# Squares built from the electrons' equations of motion: one C–C σ bond and one C–H σ bond of cycloheptatriene with its C4–H11 bond stretched to 2.05 Å

Cycloheptatriene (C₇H₈, SMILES C1=CC=CC=CC1, with its heavy atoms numbered from the left), with its C4–H11 bond stretched from 1.08 to 2.05 Å. Bond lengths in Å: C2–C3 1.44. We keep 4 electrons in 4 atom-centred combinations of RHF/6-31G orbitals, and freeze the other 46. They are 1 = sp(C2→C3), 2 = sp(C3→C2), 3 = sp(C4→H11), 4 = s(H11). Only the Coulomb integrals (pp|qq) are kept, and the mean field of the others is included in h.

H = Σ h_pq E_pq + ½ Σ (pq|rs) (E_pq E_rs − δ_qr E_ps), where E_pq = a†_p↑ a_q↑ + a†_p↓ a_q↓. It is defined by these rounded integrals, in units of 10 millihartree, with h_pq = h_qp and (pq|rs) = (qp|rs) = (rs|pq). Any others are zero.
h11 = −129, h22 = −143, h33 = −124, h44 = −107, h12 = −52, h13 = −1, h14 = −1, h23 = 13, h24 = −1, h34 = −12
(11|11) = 83, (11|22) = 52, (11|33) = 21, (11|44) = 13, (22|22) = 83, (22|33) = 29, (22|44) = 17, (33|33) = 66, (33|44) = 31, (44|44) = 63

Proved bounds are rounded outwards, and the gaps between them come from the printed numbers. Means, estimates and other approximate numbers below are rounded one at a time, so a list of them can miss its exact total in the last digit, and one that shows as zero may just be small. The bounds and gains that are used to compare choices come from unrounded coefficients, so a proof with rounded ones can differ from them. Choices that are combined are tuned again together, so their gains do not simply add.

The aim is to bound the lowest energy E of 4 electrons from below, with one pair of squares for each spin orbital. Write a1 = a_1↑, s1↓ = 2 a†_1↓ a_1↓ − 1, z1 = E_11 − 1, T12 = E_12 + E_21 and |A|² = A†A. In these terms,
H = −340 − 1.5 z1 − 3.5 z2 − 10 z3 − 14.5 z4 − 52 T12 − T13 − T14 + 13 T23 − T24 − 12 T34 + 41.5 z1² + 41.5 z2² + 33 z3² + 31.5 z4² + 52 z1 z2 + 21 z1 z3 + 13 z1 z4 + 29 z2 z3 + 17 z2 z4 + 31 z3 z4

## A trial state

For an upper bound use a Gutzwiller state ψ. Start from the determinant with these molecular orbitals, given as unnormalized combinations of orbitals 1 to 4:
two electrons in each of (50, 47, −6, 4) and (1, −1, 14, 25)
Expand it in occupations of the original orbitals, and multiply each term by g_p for every doubly occupied p, with g = (0.8, 0.95, 0.85, 0.35).
Summing exactly over its determinants gives, after rounding,
⟨z⟩ ≈ (−0.02, 0.01, −0.06, 0.06), with the variances (0.43, 0.43, 0.24, 0.23)
⟨T12⟩ ≈ 1.96, ⟨T13⟩ ≈ −0.04, ⟨T14⟩ ≈ 0.26, ⟨T23⟩ ≈ −0.30, ⟨T24⟩ ≈ 0.02, ⟨T34⟩ ≈ 1.67
and E ≤ −444.36.

## The squares

The commutator [a_p, H] is a sum of hops h_pq a_q, plus a_p times the potential of the other electrons. Take an operator of that form, with adjustable coefficients:
B_p = (φ_p + Δ_p s_p↓) a_p + Σ f_pq a_q, with φ_p = v_p + Σ Λ_pq z_q, and both sums over q ≠ p.
If B_p were exactly [a_p, H − μN], and removing an electron from p and adding one to it each cost a sharp energy w, measured from the chemical potential μ, then w a_p + B_p and w a_p† − B_p† would both annihilate the ground state. Scaling w and B_p together only changes the weight of their squares, so our w needn't be that energy. So let G_p be (|w a_p + B_p|² + |w a_p† − B_p†|²)/4w, plus the same with the spins exchanged. Its terms with six fermion operators cancel, and expanding gives
G_p = w/2 + ½ Σ f_pq (1 − Λ_pq/2w) T_pq + Δ_p (2 z_p² − 1) + (1 + Δ_p/w) φ_p z_p + (Σ f_pq² + Δ_p² + φ_p²)/2w ≥ 0.
We allow an f_pq only where h_pq isn't zero. Then f_pq + f_qp ≈ 2 h_pq would pay for a whole hop, though it is usually best to pay for only part. Each Δ_p takes 2 Δ_p z_p² out of the repulsion, and the constant is least when w² ≈ Σ f_pq² + Δ_p² + v_p². Whatever hopping is left over can still be bounded by filling levels, and whatever repulsion is left over can be dropped, so long as it stays positive.

## Using only each orbital's own repulsion

Begin with every Λ = 0. For charges that add up to zero, the repulsion is at least about 14.45 Σ z², so equal Δ could be at most about 7.2. Tuning all the coefficients numerically, and keeping the best of five attempts after rounding, gives
w1 = 22.1, B1 = (1.1 + 5.5 s1↓) a1 − 21.1 a2 + 1.1 a3 − 3 a4
w2 = 62.8, B2 = (−0.4 + 8.9 s2↓) a2 − 60.1 a1 + 15.8 a3 − 0.8 a4
w3 = 4, B3 = (0.2 + 2.1 s3↓) a3 + 0.2 a1 + a2 − 3.2 a4
w4 = 23.4, B4 = (−2.7 + 13.4 s4↓) a4 − 3.2 a1 − 0.3 a2 − 18.9 a3

Expanded and rounded, without the terms that round to zero, these give
G1 ≈ 16.6 + 1.4 z1 − 10.6 T12 + 0.6 T13 − 1.5 T14 + 11 z1²
G2 ≈ 53.9 − 0.5 z2 − 30.1 T12 + 7.9 T23 − 0.4 T24 + 17.8 z2²
G3 ≈ 1.9 + 0.3 z3 + 0.1 T13 + 0.5 T23 − 1.6 T34 + 4.2 z3²
G4 ≈ 10.1 − 4.2 z4 − 1.6 T14 − 0.2 T24 − 9.5 T34 + 26.8 z4²

What the unrounded G leave is
H − Σ G ≈ −422.5 − 2.9 z1 − 3 z2 − 10.3 z3 − 10.3 z4 − 11.4 T12 − 1.7 T13 + 2.1 T14 + 4.6 T23 − 0.5 T24 − T34 + 30.5 z1² + 23.7 z2² + 28.8 z3² + 4.7 z4² + 52 z1 z2 + 21 z1 z3 + 13 z1 z4 + 29 z2 z3 + 17 z2 z4 + 31 z3 z4
Exact elimination shows that its quadratic part W(z), before rounding, is nonnegative for charges that add up to zero, so we can drop the square W(z − m), with the tuned centre m = (0, 0.01, 0.09, −0.1), which has the same sum as z. With the unrounded coefficients, that leaves a constant of at least −402.89 and a matrix of terms in the E_pq whose eigenvalues, rounded down, are −14.24, −8.17, −8.14 and 10.94. Filling the lowest gives E ≥ −402.89 − 2·14.24 − 2·8.17 = −447.71.

The lower bound is at most 3.35 below the upper bound. Evaluating each nonnegative part in ψ shows where that slack lies.

| part | slack |
| --- | --- |
| G1 | 0.22 |
| G2 | 0.38 |
| G3 | 0.06 |
| G4 | 0.08 |
| the dropped square W(z − m) | 2.10 |
| the one-electron part, above its minimum | 0.50 |
| rounding of the total and of the rows above | 0.01 |

## Adding the other orbitals' charges

The Δ are limited by the patterns of charges on which W nearly vanishes, and it is smallest on about (−0.1, −0.2, −0.7, 1.0). These squares make each charge fluctuate, but say nothing about how different charges are correlated, so the bound acts as if they fluctuated together in the cheapest way. A term Λ_pq lets G_p limit the covariance of z_p and z_q, so it should help most where the covariance that the bound assumes is furthest from that in ψ. The table has every pair. The last column is the gain from allowing that pair's two Λ (computed, allowing several squares for each orbital, and not proved).

| pair | covariance that the bound assumes | in ψ | gain |
| --- | --- | --- | --- |
| 1–2 | −0.40 | −0.42 | 0.59 |
| 1–3 | 0.29 | 0.00 | 1.05 |
| 1–4 | −0.26 | −0.01 | 0.91 |
| 2–3 | −0.30 | −0.01 | 0.99 |
| 2–4 | 0.27 | 0.00 | 0.98 |
| 3–4 | −0.22 | −0.23 | 0.30 |

A pair can help with others though not alone, so we start from all those in the table, and leave out each in turn, smallest gain first, if 90% of their combined gain remains. With several squares still allowed, all the pairs in the table would together gain about 1.76, and 1–3, 2–3 and 2–4 alone give 1.65 of that. Tuning again as before, with just one G for each orbital, gives
w1 = 1, B1 = (0.1 + 0.2 s1↓ − 0.1 z3) a1 − a2 + 0.1 a3 − 0.1 a4
w2 = 94.2, B2 = (−1.9 + 15.1 s2↓ + 30.4 z3 + 28.2 z4) a2 − 90.3 a1 + 18.8 a3 − 0.6 a4
w3 = 3.5, B3 = (−0.4 + 1.6 s3↓ − 13.2 z1 − 12.7 z2) a3 + 0.5 a1 + 2.3 a2 − 2.8 a4
w4 = 25.9, B4 = (−3 + 15 s4↓ − 0.5 z2) a4 − 3.2 a1 − 0.2 a2 − 20.8 a3

Expanded and rounded, without the terms that round to zero, these give
G1 ≈ 0.8 + 0.1 z1 − 0.5 T12 + 0.1 T13 − 0.1 T14 + 0.4 z1² − 0.1 z1 z3
G2 ≈ 78.4 − 2.2 z2 − 0.6 z3 − 0.6 z4 − 45.2 T12 + 7.9 T23 − 0.3 T24 + 30.2 z2² + 4.9 z3² + 4.2 z4² + 35.3 z2 z3 + 32.7 z2 z4 + 9.1 z3 z4
G3 ≈ 2.5 + 1.5 z1 + 1.5 z2 − 0.6 z3 + 0.7 T13 + 3.2 T23 − 1.4 T34 + 24.9 z1² + 23 z2² + 3.2 z3² + 47.9 z1 z2 − 19.2 z1 z3 − 18.5 z2 z3
G4 ≈ 11 + 0.1 z2 − 4.7 z4 − 1.6 T14 − 0.1 T24 − 10.4 T34 + 30 z4² − 0.8 z2 z4

What the unrounded G leave is
H − Σ G ≈ −432.7 − 3.1 z1 − 2.8 z2 − 8.8 z3 − 9.2 z4 − 6.4 T12 − 1.8 T13 + 0.7 T14 + 1.9 T23 − 0.6 T24 − 0.2 T34 + 16.2 z1² − 11.7 z2² + 24.9 z3² − 2.7 z4² + 4.1 z1 z2 + 40.4 z1 z3 + 13 z1 z4 + 12.2 z2 z3 − 14.9 z2 z4 + 21.9 z3 z4
Exact elimination shows that its quadratic part W(z), before rounding, is nonnegative for charges that add up to zero, so we can drop the square W(z − m), with the tuned centre m = (−0.05, 0.02, 0.1, −0.07), which has the same sum as z. With the unrounded coefficients, that leaves a constant of at least −415.25 and a matrix of terms in the E_pq whose eigenvalues, rounded down, are −7.75, −7.64, −7.63 and 5.57. Filling the lowest gives E ≥ −415.25 − 2·7.75 − 2·7.64 = −446.03.

The lower bound is at most 1.67 below the upper bound. Evaluating each nonnegative part in ψ shows where that slack lies.

| part | slack |
| --- | --- |
| G1 | 0.01 |
| G2 | 0.36 |
| G3 | 0.78 |
| G4 | 0.10 |
| the dropped square W(z − m) | 0.24 |
| the one-electron part, above its minimum | 0.17 |
| rounding of the total and of the rows above | 0.01 |

## Result

So −446.03 ≤ E ≤ −444.36 is proved for this Hamiltonian. The window is 1.67 wide (about 17 millihartree). Diagonalizing in floating point gives E ≈ −444.42, which isn't part of the proof.

# The same method for the π electrons of the molecule CNC(=O)C=O

The molecule C₃H₅NO₂ (SMILES CNC(=O)C=O, with its heavy atoms numbered from the left). Bond lengths in Å: N–C3 1.34; C3–O4 1.21; C5–O6 1.20. We keep 6 electrons in 5 atom-centred combinations of RHF/6-31G* orbitals, and freeze the other 40. They are 1 = p(N), 2 = p(C3), 3 = p(O4), 4 = p(C5), 5 = p(O6). Only the Coulomb integrals (pp|qq) are kept, and the mean field of the others is included in h. Off-diagonal elements of h that are smaller than 20 millihartree are dropped.

H = Σ h_pq E_pq + ½ Σ (pq|rs) (E_pq E_rs − δ_qr E_ps), where E_pq = a†_p↑ a_q↑ + a†_p↓ a_q↓. It is defined by these rounded integrals, in units of 10 millihartree, with h_pq = h_qp and (pq|rs) = (qp|rs) = (rs|pq). Any others are zero.
h11 = −197, h22 = −195, h33 = −194, h44 = −170, h55 = −183, h12 = −15, h13 = 3, h23 = −18, h24 = −11, h25 = 2, h45 = −17
(11|11) = 69, (11|22) = 34, (11|33) = 23, (11|44) = 21, (11|55) = 19, (22|22) = 65, (22|33) = 38, (22|44) = 31, (22|55) = 21, (33|33) = 80, (33|44) = 21, (33|55) = 15, (44|44) = 64, (44|55) = 38, (55|55) = 82

The aim is to bound the lowest energy E of 6 electrons from below, with one pair of squares for each spin orbital. Write a1 = a_1↑, s1↓ = 2 a†_1↓ a_1↓ − 1, z1 = E_11 − 1, T12 = E_12 + E_21 and |A|² = A†A. In these terms,
H = −678 − 65.5 z1 − 38.5 z2 − 57 z3 − 27 z4 − 49 z5 − 15 T12 + 3 T13 − 18 T23 − 11 T24 + 2 T25 − 17 T45 + 34.5 z1² + 32.5 z2² + 40 z3² + 32 z4² + 41 z5² + 34 z1 z2 + 23 z1 z3 + 21 z1 z4 + 19 z1 z5 + 38 z2 z3 + 31 z2 z4 + 21 z2 z5 + 21 z3 z4 + 15 z3 z5 + 38 z4 z5

## A trial state

For an upper bound use a Gutzwiller state ψ. Start from the determinant with these molecular orbitals, given as unnormalized combinations of orbitals 1 to 5:
two electrons in each of (0, 3, −1, 23, 50), (−2, 21, 50, 4, −3) and (50, 13, −5, 2, −2)
Expand it in occupations of the original orbitals, and multiply each term by g_p for every doubly occupied p, with g = (0.6, 0.9, 0.5, 0.9, 0.45).
Summing exactly over its determinants gives, after rounding,
⟨z⟩ ≈ (0.75, −0.17, 0.41, −0.24, 0.26), with the variances (0.20, 0.40, 0.31, 0.31, 0.30)
⟨T12⟩ ≈ 1.05, ⟨T13⟩ ≈ −0.73, ⟨T23⟩ ≈ 1.54, ⟨T24⟩ ≈ 0.38, ⟨T25⟩ ≈ −0.03, ⟨T45⟩ ≈ 1.74
and E ≤ −772.75.

## Using only each orbital's own repulsion

Begin with every Λ = 0. For charges that add up to zero, the repulsion is at least about 12.1 Σ z², so equal Δ could be at most about 6.1. Tuning all the coefficients numerically, and keeping the best of five attempts after rounding, gives
w1 = 19.1, B1 = (−18.9 + 11.4 s1↓) a1 − 10.8 a2 + 5.4 a3
w2 = 13.8, B2 = (2.9 + 3 s2↓) a2 − 7.8 a1 − 9.4 a3 − 5.4 a4
w3 = 22.6, B3 = (−14.3 + 13.7 s3↓) a3 + 6.4 a1 − 15.3 a2
w4 = 19.2, B4 = (4.5 + 6.9 s4↓) a4 − 7.5 a2 − 16 a5
w5 = 18, B5 = (−8.8 + 8.4 s5↓) a5 + 0.1 a2 − 15 a4

Expanded and rounded, without the terms that round to zero, these give
G1 ≈ 14.7 − 30.2 z1 − 5.4 T12 + 2.7 T13 + 22.8 z1²
G2 ≈ 11 + 3.5 z2 − 3.9 T12 − 4.7 T23 − 2.7 T24 + 6 z2²
G3 ≈ 12.4 − 23 z3 + 3.2 T13 − 7.7 T23 + 27.4 z3²
G4 ≈ 12.6 + 6.1 z4 − 3.8 T24 − 8 T45 + 13.8 z4²
G5 ≈ 11 − 12.9 z5 + 0.1 T25 − 7.5 T45 + 16.8 z5²

What the unrounded G leave is
H − Σ G ≈ −739.6 − 35.3 z1 − 42 z2 − 34 z3 − 33.1 z4 − 36.1 z5 − 5.7 T12 − 2.9 T13 − 5.7 T23 − 4.6 T24 + 2 T25 − 1.5 T45 + 11.7 z1² + 26.5 z2² + 12.6 z3² + 18.2 z4² + 24.2 z5² + 34 z1 z2 + 23 z1 z3 + 21 z1 z4 + 19 z1 z5 + 38 z2 z3 + 31 z2 z4 + 21 z2 z5 + 21 z3 z4 + 15 z3 z5 + 38 z4 z5
Exact elimination shows that its quadratic part W(z), before rounding, is nonnegative for charges that add up to zero, so we can drop the square W(z − m), with the tuned centre m = (0.51, −0.17, 0.49, −0.19, 0.36), which has the same sum as z. With the unrounded coefficients, that leaves a constant of at least −682.66 and a matrix of terms in the E_pq whose eigenvalues, rounded down, are −24.65, −13.32, −12.16, −12.13 and −4.27. Filling the lowest gives E ≥ −682.66 − 2·24.65 − 2·13.32 − 2·12.16 = −782.92.

The lower bound is at most 10.17 below the upper bound.

| part | slack |
| --- | --- |
| G1 | 1.84 |
| G2 | 0.63 |
| G3 | 1.94 |
| G4 | 0.87 |
| G5 | 0.67 |
| the dropped square W(z − m) | 3.04 |
| the one-electron part, above its minimum | 1.17 |
| rounding of the total and of the rows above | 0.01 |

## Adding the other orbitals' charges

The Δ are limited by the patterns of charges on which W nearly vanishes, and it is smallest on about (−0.1, 1.0, −0.8, −0.7, 0.6). The table has every pair. The last column is the gain from allowing that pair's two Λ (computed, allowing several squares for each orbital, and not proved).

| pair | covariance that the bound assumes | in ψ | gain |
| --- | --- | --- | --- |
| 1–2 | −0.16 | −0.14 | 0.12 |
| 1–3 | 0.01 | −0.06 | 0.17 |
| 1–4 | 0.18 | 0.00 | 0.40 |
| 1–5 | −0.15 | 0.00 | 0.60 |
| 2–3 | −0.19 | −0.24 | 0.20 |
| 2–4 | −0.33 | −0.02 | 0.74 |
| 2–5 | 0.29 | 0.00 | 1.22 |
| 3–4 | 0.11 | −0.01 | 0.15 |
| 3–5 | −0.10 | −0.01 | 0.22 |
| 4–5 | −0.27 | −0.29 | 0.40 |

A pair can help with others though not alone, so we start from all those in the table, and leave out each in turn, smallest gain first, if 90% of their combined gain remains. With several squares still allowed, all the pairs in the table would together gain about 2.55, and 1–5, 2–3, 2–4 and 2–5 alone give 2.37 of that. Tuning again as before, with just one G for each orbital, gives
w1 = 17.3, B1 = (−17.8 + 10.7 s1↓ + 1.1 z5) a1 − 9.6 a2 + 4.6 a3
w2 = 22.2, B2 = (6.7 + 4.9 s2↓ − 3.3 z3 − 3.2 z4 − 4.4 z5) a2 − 12.3 a1 − 15.9 a3 − 9.2 a4 + 0.3 a5
w3 = 22.2, B3 = (−13.7 + 14.7 s3↓ + 6.1 z2) a3 + 5.9 a1 − 12.8 a2
w4 = 14.9, B4 = (4 + 5.6 s4↓ + 0.8 z2) a4 − 5.6 a2 − 12.3 a5
w5 = 24.1, B5 = (−13.2 + 11.7 s5↓ + 1.8 z1 − 0.9 z2) a5 + 0.3 a2 − 19.9 a4

Expanded and rounded, without the terms that round to zero, these give
G1 ≈ 13.7 − 28.8 z1 − 1.1 z5 − 4.8 T12 + 2.3 T13 + 21.4 z1² + 1.8 z1 z5
G2 ≈ 18.8 + 8.2 z2 − z3 − z4 − 1.3 z5 − 6.2 T12 − 8.5 T23 − 4.9 T24 + 0.2 T25 + 9.8 z2² + 0.2 z3² + 0.2 z4² + 0.4 z5² − 4 z2 z3 − 3.9 z2 z4 − 5.4 z2 z5 + 0.5 z3 z4 + 0.7 z3 z5 + 0.6 z4 z5
G3 ≈ 10 − 3.8 z2 − 22.8 z3 + 3 T13 − 5.5 T23 + 0.8 z2² + 29.4 z3² + 10.1 z2 z3
G4 ≈ 9.6 + 0.2 z2 + 5.5 z4 − 2.7 T24 − 6.2 T45 + 11.2 z4² + 1.1 z2 z4
G5 ≈ 15 − z1 + 0.5 z2 − 19.6 z5 + 0.2 T25 − 10 T45 + 0.1 z1² + 23.4 z5² − 0.1 z1 z2 + 2.7 z1 z5 − 1.3 z2 z5

What the unrounded G leave is
H − Σ G ≈ −745 − 35.7 z1 − 43.6 z2 − 33.2 z3 − 31.5 z4 − 26.9 z5 − 4.1 T12 − 2.3 T13 − 3.9 T23 − 3.3 T24 + 1.7 T25 − 0.9 T45 + 13 z1² + 21.8 z2² + 10.4 z3² + 20.6 z4² + 17.1 z5² + 34.1 z1 z2 + 23 z1 z3 + 21 z1 z4 + 14.5 z1 z5 + 31.9 z2 z3 + 33.8 z2 z4 + 27.7 z2 z5 + 20.5 z3 z4 + 14.3 z3 z5 + 37.4 z4 z5
Exact elimination shows that its quadratic part W(z), before rounding, is nonnegative for charges that add up to zero, so we can drop the square W(z − m), with the tuned centre m = (0.41, 0.15, 0.3, 0.13, 0.01), which has the same sum as z. With the unrounded coefficients, that leaves a constant of at least −715.83 and a matrix of terms in the E_pq whose eigenvalues, rounded down, are −16.97, −7.84, −7.82, −7.77 and −1.92. Filling the lowest gives E ≥ −715.83 − 2·16.97 − 2·7.84 − 2·7.82 = −781.09.

The lower bound is at most 8.34 below the upper bound.

| part | slack |
| --- | --- |
| G1 | 1.75 |
| G2 | 1.16 |
| G3 | 1.90 |
| G4 | 0.64 |
| G5 | 0.95 |
| the dropped square W(z − m) | 1.02 |
| the one-electron part, above its minimum | 0.92 |

## Result

So −781.09 ≤ E ≤ −772.75 is proved for this Hamiltonian. The window is 8.34 wide (about 83 millihartree). Diagonalizing in floating point gives E ≈ −772.90, which isn't part of the proof.

# The same method for the π electrons of the radical anion of fulvene with its C6–H12 bond stretched to 1.75 Å

C₆H₆⁻, the radical anion of fulvene (SMILES C=C1C=CC=C1, with its heavy atoms numbered from the left), with its C6–H12 bond stretched from 1.08 to 1.75 Å. Bond lengths in Å: C1–C2, C3–C4, C5–C6 1.38; C2–C3, C2–C6 1.43; C4–C5 1.41. We keep 7 electrons in 6 atom-centred combinations of ROHF/6-31G* orbitals of the doublet, and freeze the other 36. They are 1 = p(C1), 2 = p(C2), 3 = p(C3), 4 = p(C4), 5 = p(C5), 6 = p(C6). Only the Coulomb integrals (pp|qq) are kept, and the mean field of the others is included in h. Off-diagonal elements of h that are smaller than 20 millihartree are dropped.

H = Σ h_pq E_pq + ½ Σ (pq|rs) (E_pq E_rs − δ_qr E_ps), where E_pq = a†_p↑ a_q↑ + a†_p↓ a_q↓. It is defined by these rounded integrals, in units of 10 millihartree, with h_pq = h_qp and (pq|rs) = (qp|rs) = (rs|pq). Any others are zero.
h11 = −140, h22 = −183, h33 = −170, h44 = −165, h55 = −165, h66 = −172, h12 = −14, h13 = 2, h16 = 2, h23 = −14, h26 = −14, h34 = −14, h45 = −14, h56 = −14
(11|11) = 56, (11|22) = 32, (11|33) = 20, (11|44) = 14, (11|55) = 14, (11|66) = 20, (22|22) = 63, (22|33) = 32, (22|44) = 22, (22|55) = 22, (22|66) = 32, (33|33) = 60, (33|44) = 32, (33|55) = 22, (33|66) = 22, (44|44) = 61, (44|55) = 32, (44|66) = 22, (55|55) = 61, (55|66) = 32, (66|66) = 61

The aim is to bound the lowest energy E of 7 electrons from below, with one pair of squares for each spin orbital. Write a1 = a_1↑, s1↓ = 2 a†_1↓ a_1↓ − 1, z1 = E_11 − 1, T12 = E_12 + E_21 and |A|² = A†A. In these terms,
H = −625 − 12 z1 − 11.5 z2 − 12 z3 − 12.5 z4 − 12.5 z5 − 13.5 z6 − 14 T12 + 2 T13 + 2 T16 − 14 T23 − 14 T26 − 14 T34 − 14 T45 − 14 T56 + 28 z1² + 31.5 z2² + 30 z3² + 30.5 z4² + 30.5 z5² + 30.5 z6² + 32 z1 z2 + 20 z1 z3 + 14 z1 z4 + 14 z1 z5 + 20 z1 z6 + 32 z2 z3 + 22 z2 z4 + 22 z2 z5 + 32 z2 z6 + 32 z3 z4 + 22 z3 z5 + 22 z3 z6 + 32 z4 z5 + 22 z4 z6 + 32 z5 z6

## A trial state

For an upper bound use a Gutzwiller state ψ. Start from the determinant with these molecular orbitals, given as unnormalized combinations of orbitals 1 to 6:
two electrons in each of (20, 18, 9, −1, −3, 7), (−4, 1, 18, 20, 6, −5) and (−3, 2, −6, 3, 20, 20)
one up electron in (20, −9, −12, 9, 10, −11)
Expand it in occupations of the original orbitals, and multiply each term by g_p for every doubly occupied p, with g = (0.5, 0.8, 0.7, 0.7, 0.7, 0.7).
Summing exactly over its determinants gives, after rounding,
⟨z⟩ ≈ (0.18, 0.08, 0.18, 0.15, 0.19, 0.22), with the variances (0.23, 0.41, 0.37, 0.38, 0.37, 0.37)
⟨T12⟩ ≈ 1.15, ⟨T13⟩ ≈ −0.08, ⟨T16⟩ ≈ −0.07, ⟨T23⟩ ≈ 1.00, ⟨T26⟩ ≈ 1.01, ⟨T34⟩ ≈ 1.33, ⟨T45⟩ ≈ 1.12, ⟨T56⟩ ≈ 1.30
and E ≤ −685.91.

## Using only each orbital's own repulsion

Begin with every Λ = 0. For charges that add up to zero, the repulsion is at least about 11.0 Σ z², so equal Δ could be at most about 5.5. Tuning all the coefficients numerically, and keeping the best of five attempts after rounding, gives
w1 = 11, B1 = (−5.1 + 8.4 s1↓) a1 − 6.8 a2 + 0.6 a3 + 0.6 a6
w2 = 16.6, B2 = (−1 + 4.4 s2↓) a2 − 10.3 a1 − 8.7 a3 − 8.6 a6
w3 = 12.4, B3 = (−3.3 + 6.2 s3↓) a3 + 0.7 a1 − 6.5 a2 − 8.4 a4
w4 = 12.4, B4 = (−2.8 + 5.3 s4↓) a4 − 8.4 a3 − 7.3 a5
w5 = 12.2, B5 = (−2.6 + 5.3 s5↓) a5 − 7.2 a4 − 8.2 a6
w6 = 13, B6 = (−4 + 6.4 s6↓) a6 + 0.8 a1 − 6.7 a2 − 8.7 a5

Expanded and rounded, without the terms that round to zero, these give
G1 ≈ 3.6 − 9 z1 − 3.4 T12 + 0.3 T13 + 0.3 T16 + 16.8 z1²
G2 ≈ 12.2 − 1.3 z2 − 5.2 T12 − 4.4 T23 − 4.3 T26 + 8.8 z2²
G3 ≈ 6.6 − 5 z3 + 0.4 T13 − 3.3 T23 − 4.2 T34 + 12.4 z3²
G4 ≈ 7.3 − 4 z4 − 4.2 T34 − 3.7 T45 + 10.6 z4²
G5 ≈ 7.1 − 3.7 z5 − 3.6 T45 − 4.1 T56 + 10.6 z5²
G6 ≈ 7 − 6 z6 + 0.4 T16 − 3.4 T26 − 4.4 T56 + 12.8 z6²

What the unrounded G leave is
H − Σ G ≈ −668.8 − 3 z1 − 10.2 z2 − 7.1 z3 − 8.5 z4 − 8.8 z5 − 7.5 z6 − 5.5 T12 + 1.4 T13 + 1.3 T16 − 6.4 T23 − 6.4 T26 − 5.6 T34 − 6.8 T45 − 5.6 T56 + 11.2 z1² + 22.7 z2² + 17.6 z3² + 19.9 z4² + 19.9 z5² + 17.7 z6² + 32 z1 z2 + 20 z1 z3 + 14 z1 z4 + 14 z1 z5 + 20 z1 z6 + 32 z2 z3 + 22 z2 z4 + 22 z2 z5 + 32 z2 z6 + 32 z3 z4 + 22 z3 z5 + 22 z3 z6 + 32 z4 z5 + 22 z4 z6 + 32 z5 z6
Exact elimination shows that its quadratic part W(z), before rounding, is nonnegative for charges that add up to zero, so we can drop the square W(z − m), with the tuned centre m = (0.27, 0.05, 0.18, 0.15, 0.15, 0.2), which has the same sum as z. With the unrounded coefficients, that leaves a constant of at least −788.82 and a matrix of terms in the E_pq whose eigenvalues, rounded down, are 5.8, 11.7, 15.18, 16.84, 27.53 and 30.74. Filling the lowest gives E ≥ −788.82 + 2·5.8 + 2·11.7 + 2·15.18 + 16.84 = −706.62.

The lower bound is at most 20.71 below the upper bound.

| part | slack |
| --- | --- |
| G1 | 2.50 |
| G2 | 1.14 |
| G3 | 1.81 |
| G4 | 1.30 |
| G5 | 1.37 |
| G6 | 1.93 |
| the dropped square W(z − m) | 8.70 |
| the one-electron part, above its minimum | 1.96 |

## Adding the other orbitals' charges

The Δ are limited by the patterns of charges on which W nearly vanishes, and it is smallest on about (−0.2, 0.4, −0.9, 1.0, −0.8, 0.5). The table has the ten pairs with the largest (pp|qq) + |h_pq|, and we try no others. The last column is the gain from allowing that pair's two Λ (computed, allowing several squares for each orbital, and not proved).

| pair | covariance that the bound assumes | in ψ | gain |
| --- | --- | --- | --- |
| 1–2 | −0.20 | −0.14 | 0.48 |
| 1–3 | 0.10 | −0.03 | 0.09 |
| 1–6 | 0.10 | −0.02 | 0.09 |
| 2–3 | −0.19 | −0.11 | 0.08 |
| 2–4 | 0.11 | −0.02 | 0.06 |
| 2–5 | 0.10 | −0.03 | 0.05 |
| 2–6 | −0.19 | −0.11 | 0.08 |
| 3–4 | −0.25 | −0.17 | 0.62 |
| 4–5 | −0.22 | −0.13 | 0.26 |
| 5–6 | −0.24 | −0.17 | 0.61 |

A pair can help with others though not alone, so we start from all those in the table, and leave out each in turn, smallest gain first, if 90% of their combined gain remains. With several squares still allowed, all the pairs in the table would together gain about 4.06, and 1–2, 2–3, 2–6, 3–4, 4–5 and 5–6 alone give 4.01 of that. Tuning again as before, with just one G for each orbital, gives
w1 = 8.9, B1 = (−4.5 + 6.7 s1↓ + 1.2 z2) a1 − 5.3 a2 + 0.6 a3 + 0.6 a6
w2 = 26.1, B2 = (−3.6 + 8.7 s2↓ + 3.5 z1 + 3 z3 + 3 z6) a2 − 15.6 a1 − 12.4 a3 − 12.3 a6
w3 = 16.9, B3 = (−5.1 + 9.2 s3↓ + 2.9 z2 + 3.2 z4) a3 + 1.1 a1 − 7.8 a2 − 10.4 a4
w4 = 18.6, B4 = (−5.4 + 8.9 s4↓ + 3.8 z3 + 2.7 z5) a4 − 11.4 a3 − 9.9 a5
w5 = 18.4, B5 = (−5.3 + 8.9 s5↓ + 2.7 z4 + 3.7 z6) a5 − 9.8 a4 − 11.2 a6
w6 = 17.5, B6 = (−6 + 9.5 s6↓ + 2.9 z2 + 3.2 z5) a6 + 1.2 a1 − 8 a2 − 10.8 a5

Expanded and rounded, without the terms that round to zero, these give
G1 ≈ 3 − 7.9 z1 − 0.6 z2 − 2.5 T12 + 0.3 T13 + 0.3 T16 + 13.4 z1² + 0.1 z2² + 2.1 z1 z2
G2 ≈ 16.6 − 0.5 z1 − 4.8 z2 − 0.4 z3 − 0.4 z6 − 7.3 T12 − 5.8 T23 − 5.8 T26 + 0.2 z1² + 17.4 z2² + 0.2 z3² + 0.2 z6² + 4.7 z1 z2 + 0.4 z1 z3 + 0.4 z1 z6 + 4 z2 z3 + 4 z2 z6 + 0.3 z3 z6
G3 ≈ 7.6 − 0.9 z2 − 7.9 z3 − z4 + 0.6 T13 − 3.6 T23 − 4.7 T34 + 0.2 z2² + 18.4 z3² + 0.3 z4² + 4.5 z2 z3 + 0.5 z2 z4 + 4.9 z3 z4
G4 ≈ 9.4 − 1.1 z3 − 8 z4 − 0.8 z5 − 5.1 T34 − 4.6 T45 + 0.4 z3² + 17.8 z4² + 0.2 z5² + 5.6 z3 z4 + 0.6 z3 z5 + 4 z4 z5
G5 ≈ 9.2 − 0.8 z4 − 7.9 z5 − 1.1 z6 − 4.5 T45 − 5 T56 + 0.2 z4² + 17.8 z5² + 0.4 z6² + 4 z4 z5 + 0.5 z4 z6 + 5.5 z5 z6
G6 ≈ 8.1 − z2 − 1.1 z5 − 9.3 z6 + 0.6 T16 − 3.7 T26 − 4.9 T56 + 0.2 z2² + 0.3 z5² + 19 z6² + 0.5 z2 z5 + 4.5 z2 z6 + 4.9 z5 z6

What the unrounded G leave is
H − Σ G ≈ −678.9 − 3.6 z1 − 4.2 z2 − 2.6 z3 − 2.8 z4 − 2.8 z5 − 2.8 z6 − 4.3 T12 + 1.2 T13 + 1.1 T16 − 4.6 T23 − 4.5 T26 − 4.2 T34 − 4.9 T45 − 4.1 T56 + 14.4 z1² + 13.5 z2² + 11 z3² + 12.2 z4² + 12.2 z5² + 11 z6² + 25.2 z1 z2 + 19.6 z1 z3 + 14 z1 z4 + 14 z1 z5 + 19.6 z1 z6 + 23.5 z2 z3 + 21.5 z2 z4 + 21.5 z2 z5 + 23.5 z2 z6 + 21.4 z3 z4 + 21.4 z3 z5 + 21.7 z3 z6 + 24 z4 z5 + 21.5 z4 z6 + 21.6 z5 z6
Exact elimination shows that its quadratic part W(z), before rounding, is nonnegative for charges that add up to zero, so we can drop the square W(z − m), with the tuned centre m = (0.27, 0.04, 0.18, 0.15, 0.15, 0.21), which has the same sum as z. With the unrounded coefficients, that leaves a constant of at least −797.6 and a matrix of terms in the E_pq whose eigenvalues, rounded down, are 9.21, 13.41, 15.89, 17.22, 24.99 and 27.55. Filling the lowest gives E ≥ −797.6 + 2·9.21 + 2·13.41 + 2·15.89 + 17.22 = −703.36.

The lower bound is at most 17.45 below the upper bound.

| part | slack |
| --- | --- |
| G1 | 1.99 |
| G2 | 1.94 |
| G3 | 2.57 |
| G4 | 2.09 |
| G5 | 2.20 |
| G6 | 2.74 |
| the dropped square W(z − m) | 2.43 |
| the one-electron part, above its minimum | 1.48 |
| rounding of the total and of the rows above | 0.01 |

## Result

So −703.36 ≤ E ≤ −685.91 is proved for this Hamiltonian. The window is 17.45 wide (about 175 millihartree). Diagonalizing in floating point gives E ≈ −686.98, which isn't part of the proof.